Torsional levels of dimethyl diselenide

Let φ be the C–Se–Se–C dihedral angle of dimethyl diselenide (SMILES C[Se][Se]C). In cm⁻¹, on 2π-periodic functions,

H = −(d/dφ)F(d/dφ) + V, F = 0.663 + 0.045 cos φ,
V = 1254 + 336 cos φ + 1288 cos 2φ + 269 cos 3φ + 43 cos 4φ + 38 cos 5φ.

V was fitted to MP2/def2-TZVP energies along a relaxed scan (rms error 8 cm⁻¹), and F to the inverse reduced moment of inertia; the rounded numbers define H. Let E₀ < E₁ < … be the levels whose states are even in φ. Bound the ground level E₀ and the spacings above it, and find what they prove about the shape of dimethyl diselenide. All claims are about this model, not about experiment.

Bounds, including derived ones, the tabulated min U and any figure marked "at least" or "at most", are rounded outwards (lower ones down, upper ones up). Percentages come from the printed numbers.

Between 0° and 180°, V peaks at 0° (3228.0) and 180° (1942.0). The well at 86° has V = 0.2388 and V″ = 4582.726, so its harmonic quantum is √(2·0.6657921·4582.726) = 78.1171 and its harmonic ground level 39.2974.

For any S(φ), Barta's inequality with exp S gives E₀ ≥ min U, where U = V − (FS′)′ − FS′². A cosine series S makes U a polynomial in cos φ, whose minimum is checked by Sturm's theorem.

S = 3.57 cos φ − 14.53 cos 2φ gives U ≈ 972.163 + 387.351 cos φ + 1253.852 cos 2φ + 207.900 cos 3φ + 320.612 cos 4φ + 47.500 cos 5φ, with the minima 38.583 at 83° and 38.602 at 96°.

S = 1.784 cos φ − 14.403 cos 2φ − 0.5747 cos 3φ gives a U with the minima 38.817 at 81° and 38.819 at 92°.

S = 3.30189 cos φ − 18.84559 cos 2φ − 0.07655 cos 3φ − 1.07056 cos 4φ gives a U with the minima 39.1945 at 80°, 39.1942 at 90° and 39.1945 at 107°.

cosines in S | best min U found | distance to the upper bound 39.224723, relative to the zero-point energy 39.0 | time
1 | 0.2 | 100% | 70 ms
2 | 38.58 | 1.7% | 100 ms
3 | 38.81 | 1.1% | 200 ms
4 | 39.194 | 0.079% | 200 ms
6 | 39.22407 | 0.0017% | 400 ms

Excited levels need another argument. Keep cos mφ for m ≤ M. Within the omitted waves H ≥ 0.618m², and only the first 5 of them couple back, so a finite matrix bounds every level from below. That floor passes E₁ only from m ≈ √(117.0/0.618) = 13.8. The upper ends are Ritz values, and the results after this table use M = 50. Rows that would repeat the one above are left out.

M | E₀ | E₁ | time
10 | [−332, 54] | [−181, 203] | 10 ms
20 | [−135, 40] | [18, 119] | 20 ms
30 | [39.22454, 39.22476] | [117.0255, 117.0275] | 30 ms
40 | [39.224722, 39.224723] | [117.027024, 117.027025] | 40 ms

In this table Barta's bound with 4 cosines is passed at M = 30. The lowest harmonic level, 39.2974, is too high by at least 0.072.

With E₁ in [117.027024, 117.027025], the spacing E₁ − E₀ is 77.802 to 77.803. The same truncation works in the other sector, where the bounds are subtracted before rounding. Among sin mφ, the lowest level is at most 7×10⁻⁹ above E₀. E₀ is about 1902.8 below the lowest peak, at 180°.

Gaps and ratios use the printed bounds unless stated. Intermediate decimals and uncertified values are each rounded from full precision, but the harmonic levels use the printed ones.